Boundary terms in a cluster bound for the ionic Hubbard model on the martini lattice at n = 3/4

Spin-½ electrons move on an infinite two-dimensional lattice with sites A, B, C and D in each cell. Each cell's bonds, with the far end's cell offset in brackets, are of two types:
  α (spokes): A–B, C–A(1,0), D–A(0,1), with t = 1
  β (triangles): B–C, B–D, C–D, with t = 1.5
Each site has three bonds.

  H = −Σ_bonds t T_ij + Σ_sites [U d_i + ε n_i],

with T_ij = Σ_σ (c†_iσ c_jσ + h.c.), n_i = n_i↑ + n_i↓ and d_i = n_i↑ n_i↓. Here U = 10; ε = −0.5 on A; ε = 0.5 on B, C and D. There are n = 3/4 electrons per site, or 3 per cell, and e is the ground-state energy per site.

Take the cluster B01 C01 D01 D10 A11 B11, with sites numbered 1 to 6 in that order. Sites are named by position, so B10 is site B of cell (1,0). Which equalities between the means of equivalent operators raise its lower bound on e most, starting from equal weights?

Bounds are rounded outwards (lower ones down, upper ones up). Gaps and percentages come from the printed numbers.

Averaging a ground state over the lattice's symmetries keeps its energy and gives equivalent terms equal means. The equivalent sites are B ~ C ~ D. So if a cluster operator h has the same total coefficient, for each type of term, as one cell of H − μ Σ n_i, then 4e − 3μ = ⟨h⟩, which is at least the lowest level λ of h over all sectors of particle number and Sᶻ. Each bound has its own best μ, and a cluster's means refer to a mixture of the lowest states of h with the right density. The cluster has the bonds α 25 45 56, β 12 13 23. Equal weights give
  h = −(T_25 + T_45 + T_56) − 1.5(T_12 + T_13 + T_23) + 10 d_5 + 6(d_1 + d_2 + d_3 + d_4 + d_6) − 0.5 n_5 + 0.3(n_1 + n_2 + n_3 + n_4 + n_6) − μ[n_5 + 0.6(n_1 + n_2 + n_3 + n_4 + n_6)],
and e ≥ −1.3798 at μ ≈ 1.55. The largest sector has 400 states. Some of the means that should agree are (uncertified)
  d_1 0.046, d_2 0.050, d_4 0.015;
  n_1 0.674, n_2 0.673, n_4 0.762;
  T_25 0.389, T_45 0.874;
  T_12 1.188, T_13 1.226.

Upper bounds come from trial states. Uncorrelated sites, filled at random so as to minimize just the on-site terms, have energy 0.125. A Hartree–Fock state in a tripled cell (local spins up to 0.47, hardly any net spin) gives e ≤ −0.7661. Separate strips holding 11/12 of the bonds, in matrix-product states of bond dimension 120, give e ≤ −1.0462. A gap is the distance from a lower bound to −1.0462, relative to the energy 0.125 + 1.0462 = 1.1712 gained over the uncorrelated sites.

If operators F and G are equivalent in the lattice, a multiple of F − G may be added to h, and the best one forces ⟨F⟩ = ⟨G⟩. Below, operators are averaged over the permutations generated by (4 6) and (1 3). We write S_i for the spin at i, X_ij = Σ_σ (c†_iσ c_jσ + h.c.) n_i,−σ, Y_ij = Σ_σ (c†_iσ c_jσ + h.c.)(n_i,−σ − n_j,−σ)², S_ij = ½ c†_i σ c_j + h.c. (σ being the Pauli matrices) and R_kij = c†_k↑ c†_k↓ (c_i↓ c_j↑ + c_j↓ c_i↑) + h.c. For the five types of operator whose means disagree most, among simple ones on up to three orbitals, imposing just the most violated relation gives
  T_45 − T_25, with mean 0.485: e ≥ −1.3336;
  T_46 − T_24, with mean 0.457: e ≥ −1.3520;
  Y_45 − Y_25, with mean 0.366: e ≥ −1.3404;
  n_5 T_46 − n_5 T_24, with mean 0.365: e ≥ −1.3543;
  n_2 T_46 − n_4 T_26, with mean 0.322: e ≥ −1.3552.
Each step below makes such trials and keeps the best, reoptimizing all coefficients. An arrow is a translation, and ~ another symmetry.
step | F | G | their sites | ⟨F⟩, ⟨G⟩ before | both after | lower bound | its rise as a share of the starting gap
1 | T_45 | T_25 | D10 A11 ~ C01 A11 | 0.874, 0.389 | 0.688 | −1.3336 | 14%
2 | S_2·S_5 | S_4·S_5 | C01 A11 ~ D10 A11 | −0.089, −0.313 | −0.116 | −1.3012 | 10%
3 | S_5·S_24 | S_5·S_46 | A11 C01 D10 ~ A11 D10 B11 | −0.136, −0.278 | −0.160 | −1.2921 | 2.7%
4 | n_4 | n_1 | D10 ~ B01 | 0.788, 0.665 | 0.714 | −1.2810 | 3.3%
5 | S_1·S_2 | S_1·S_3 | B01 C01 ~ B01 D01 | −0.154, −0.275 | −0.193 | −1.2493 | 10%
6 | n_2 T_13 | n_1 T_23 | C01 B01 D01 ~ B01 C01 D01 | 0.716, 0.505 | 0.569 | −1.2387 | 3.2%
7 | X_25 | X_45 | C01 A11 ~ D10 A11 | 0.189, 0.093 | 0.129 | −1.2276 | 3.3%
8 | T_24 | T_46 | C01 D10 ~ D10 B11 | 0.116, −0.436 | 0.104 | −1.2219 | 1.7%
9 | T_13 | T_12 | B01 D01 ~ B01 C01 | 1.145, 1.094 | 1.108 | −1.2196 | 0.7%
10 | Y_46 | Y_24 | D10 B11 ~ C01 D10 | 0.094, 0.034 | 0.040 | −1.2184 | 0.4%
11 | d_2 | d_4 | C01 ~ D10 | 0.051, 0.010 | 0.032 | −1.1451 | 22%
12 | R_456 | R_425 | D10 A11 B11 ~ D10 C01 A11 | 0.082, 0.030 | 0.044 | −1.1417 | 1.0%
13 | X_12 | X_21 | B01 C01 ~ C01 B01 | 0.269, 0.237 | 0.248 | −1.1380 | 1.1%
14 | X_52 | X_54 | A11 C01 ~ A11 D10 | 0.238, 0.199 | 0.209 | −1.1356 | 0.7%
15 | n_2 n_4 n_5 | n_4 n_5 n_6 | C01 D10 A11 ~ D10 A11 B11 | 0.362, 0.292 | 0.363 | −1.1346 | 0.3%

At step 11 the largest mismatch, 0.070 between n_2 n_4 n_5 and n_4 n_5 n_6, would have gained 0.0001, against 0.0733 for the one kept. Steps 2, 3, 5, 6, 7, 8, 10, 12, 13, 14 and 15 bring in operators that h did not contain. Rounded to three decimals, the final certificate, at μ = 1.939, adds to h
  0.868(T_45 − T_25) + 0.787(S_2·S_5 − S_4·S_5) + 0.397(S_5·S_24 − S_5·S_46) + 1.622(n_4 − n_1) + 1.04(S_1·S_2 − S_1·S_3) − 0.079(n_2 T_13 − n_1 T_23) − 0.405(X_25 − X_45) + 0.035(T_24 − T_46) + 0.856(T_13 − T_12) − 0.005(Y_46 − Y_24) + 11.807(d_2 − d_4) + 0.443(R_456 − R_425) + 0.948(X_12 − X_21) + 0.472(X_52 − X_54) + 0.068(n_2 n_4 n_5 − n_4 n_5 n_6).
With 0, 1, 2, … electrons the lowest levels are about 0.00, −5.02, −8.87, −10.356, −10.356, −10.356, −10.350, −10.355, −10.06, −5.43, −0.32, 8.49, 26.49. The proved minimum gives e ≥ [−10.3563 + 1.939 × 3]/4 ≥ −1.1349. A separate certificate, not shown, has less rounded coefficients, and its own minimum over all particle numbers gives −1.1346.

Optimizing the weights of H's terms imposes 6 relations and gives −1.1842. Whole families, with P_ij = c†_i↑ c†_i↓ c_j↓ c_j↑ + h.c., add to that:
family | more relations | lower bound | share of that gap closed
+ S_i·S_j | 3 | −1.1618 | 16%
+ n_k S_i·S_j | 5 | −1.1618 | 16%
+ S_k·S_ij | 5 | −1.1664 | 13%
+ R_kij | 5 | −1.1671 | 12%
+ d_k T_ij | 5 | −1.1702 | 10%
+ X_ij | 6 | −1.1707 | 10%
+ n_k T_ij | 5 | −1.1720 | 8.8%
+ T_ij | 1 | −1.1730 | 8.1%
+ n_i d_j | 6 | −1.1757 | 6.2%
+ d_k S_i·S_j | 5 | −1.1759 | 6.0%
+ Y_ij | 3 | −1.1778 | 4.6%
+ n_i n_j | 3 | −1.1781 | 4.4%
+ n_k n_i n_j | 1 | −1.1808 | 2.5%
+ P_ij | 3 | −1.1821 | 1.5%
+ d_i d_j | 3 | −1.1839 | 0.2%
+ the families on up to two orbitals together | 28 | −1.1407 | 32%
+ the families on up to three orbitals together | 59 | −1.1246 | 43%
The first eight families' largest mismatches at the optimized weights are S_2·S_5 −0.114 against S_4·S_5 −0.312; n_4 S_2·S_5 −0.072 against n_2 S_4·S_5 −0.206; S_5·S_24 −0.179 against S_5·S_46 −0.471; R_456 0.142 against R_425 0.018; d_5 T_46 0.010 against d_5 T_24 −0.016; X_45 0.262 against X_25 0.162; n_5 T_46 0.573 against n_5 T_24 0.006; T_46 0.702 against T_24 0.113.
The last row took 5 s from a warm start, and the 15 chosen relations reach 96% of its gain over their starting point.

The gap 0.0784 of the best bound splits among the terms of H by the difference of their uncertified means:
term | coefficient per site | mean in the bound | in the best trial state | part of the gap
d_i on A | 2.5 | 0.03166 | 0.01011 | −0.0539
n_i on A | −0.125 | 0.89273 | 0.94313 | −0.0063
d_i on B, C and D | 7.5 | 0.03272 | 0.03043 | −0.0172
n_i on B, C and D | 0.375 | 0.70242 | 0.68562 | −0.0063
T_ij on α bonds | −0.75 | 0.62736 | 0.29301 | 0.2508
T_ij on β bonds | −1.125 | 1.00479 | 1.08375 | −0.0888
These approximate parts add up to 0.0783.

Result: −1.1246 ≤ e ≤ −1.0462, a gap of 6.7%. The lower bound comes from adding the families on up to three orbitals together, by a separate certificate that is not shown. The best mean-field energy found, −0.7661, is too high by 0.2801 to 0.3585.